Sturmian bounds for H₅⁴⁺ as a piece of the simple cubic lattice

Nuclei 1–5, each of charge 1, are fixed at (0,0,0), (0,0,1), (0,1,1), (1,0,0) and (1,1,1), in units of 3. An electron in ℝ³, at distances r₁, …, r₅ from them, has H = −½Δ − 1/r₁ − … − 1/r₅ in atomic units. We enclose its ground energy E.

Bounds are rounded outwards (lower ones down, upper ones up), and the ratios Mv/v up for E's lower bound and down for its upper one. Gaps and percentages of −E come from the printed bounds.

The point group Cs makes the sites within {1,3} and {4,5} equivalent. The table gives the distances Rᵢⱼ, the potential of the other charges Zⱼ, and ⟨H⟩ (rounded up) in each nucleus's own 1s orbital. Distances, overlaps and matrices are shown rounded, but used unrounded.
site | to 1 | to 2 | to 3 | to 4 | to 5 | Σ Zⱼ/Rᵢⱼ | 1s energy
1 | 0 | 3 | 4.24 | 3 | 5.20 | 1.09 | −1.58
2 | 3 | 0 | 3 | 4.24 | 4.24 | 1.14 | −1.63
4 | 3 | 4.24 | 5.20 | 0 | 4.24 | 0.997 | −1.49
Site 2 gives E ≤ −1.63, and merging all 5 units of charge gives E ≥ −12.5.

In the inner product of −½Δ + k²/2, k/rᵢ = Σₙ Pᵢₙ/n, where Pᵢₙ projects on the n² Sturmians of shell n about site i (hydrogen orbitals, all with exponent k). So H ≥ −k²/2 exactly when K = Σ ZᵢPᵢₙ/n is at most k (Birman–Schwinger). Past shell N, replacing 1/n by 1/(N+1) raises K and gives a lower bound on E, while replacing it by 0 gives an upper bound. As Σₙ Pᵢₙ = 1, either leaves a finite matrix.

For N = 1, K ≤ 2.5 + ½Σ ZᵢPᵢ₁, and that sum's nonzero eigenvalues are those of Mᵢⱼ = S(Rᵢⱼ)Zⱼ, with the overlap S(R) = (1+kR)e^(−kR). For a positive v, the top one lies between the least and greatest (Mv)ᵢ/vᵢ (Collatz–Wielandt). At k = 3.05, S(3) = 0.0011 and the rest are under 0.0005. With v = 1 the greatest ratio is 1.003. So K ≤ 2.5 + 1.003/2 ≤ 3.05, and E ≥ −4.65125.
For the upper bound, K ≥ Σ ZᵢPᵢ₁. At k = 1.23, S(3) = 0.117, S(4.24) = 0.034 and S(5.20) = 0.012. Here are M, with its columns summed over equivalent sites, and a v:
M | 1,3 | 2 | 4,5 | v | Mv/v
1 | 1.034 | 0.117 | 0.130 | 3 | 1.237
2 | 0.234 | 1 | 0.067 | 3 | 1.279
4 | 0.130 | 0.034 | 1.034 | 2 | 1.278
So K reaches 1.237 ≥ 1.23, and E ≤ −0.75645.

More shells, with k tuned, give these bounds in interval arithmetic. Only functions invariant under Cs are needed, as the ground state is positive.
N | functions | tail 5/(N+1) | lower | upper | gap/(−E) | time
1 | 3 | 5/2 | −4.51 | −0.77 | 209% | 20 ms
2 | 14 | 5/3 | −2.75 | −1.05 | 95% | 20 ms
3 | 38 | 5/4 | −2.11 | −1.37 | 41% | 10 ms
4 | 80 | 1 | −1.90 | −1.61 | 16% | 20 ms
6 | 238 | 5/7 | −1.817 | −1.757 | 3.4% | 70 ms
8 | 528 | 5/9 | −1.802 | −1.776 | 1.5% | 0.2 s
12 | 1664 | 5/13 | −1.7949 | −1.7870 | 0.44% | 2.6 s
From N = 8 to 12 the gap falls like N^−2.9. The upper bound passes site 2's −1.63 by N = 6. An uncertified Ritz calculation in 251 Gaussians gives −1.7919.

A cut only misprices the weight beyond it. Here, uncertified, are the N = 12 trial state's weights ⟨Pᵢₙ⟩ in percent, the Gaussians' ⟨1/rᵢ⟩ = −∂E/∂Zᵢ, and the same derivative of the N = 2 lower bound.
site | n=1 | 2 | 3 | 4 | 5 | 6 | n>6 | ⟨1/rᵢ⟩ | at N=2
1 | 14.9 | 17.5 | 23.1 | 22.7 | 12.2 | 3.9 | 5.7 | 0.472 | 1.14
2 | 26.9 | 25.0 | 22.9 | 14.9 | 5.6 | 1.7 | 3.0 | 0.608 | 1.26
4 | 4.0 | 7.5 | 16.8 | 26.6 | 23.3 | 10.9 | 10.9 | 0.318 | 0.899
So ⟨−½Δ⟩ ≈ −1.792 + 2×0.472 + 0.608 + 2×0.318 ≈ 0.40. Cutting only some sites from 8 shells to 2 drops the lower bound from −1.802 to −2.162 for {4,5} (20% of −E), −2.010 for {1,3} (12%) and −1.864 for {2} (3.5%).

Taking one nucleus away, with the others fixed, releases its repulsion less the rise in E:
removed | N | new E | repulsion lost | net energy released
1 | 11 | [−1.4766, −1.4670] | [1.0948, 1.0949] | [0.766, 0.785]
2 | 16 | [−1.3998, −1.3958] | [1.1380, 1.1381] | [0.738, 0.751]
4 | 11 | [−1.5315, −1.5234] | [0.9971, 0.9972] | [0.725, 0.742]
Losing nucleus 1 provably releases most among these.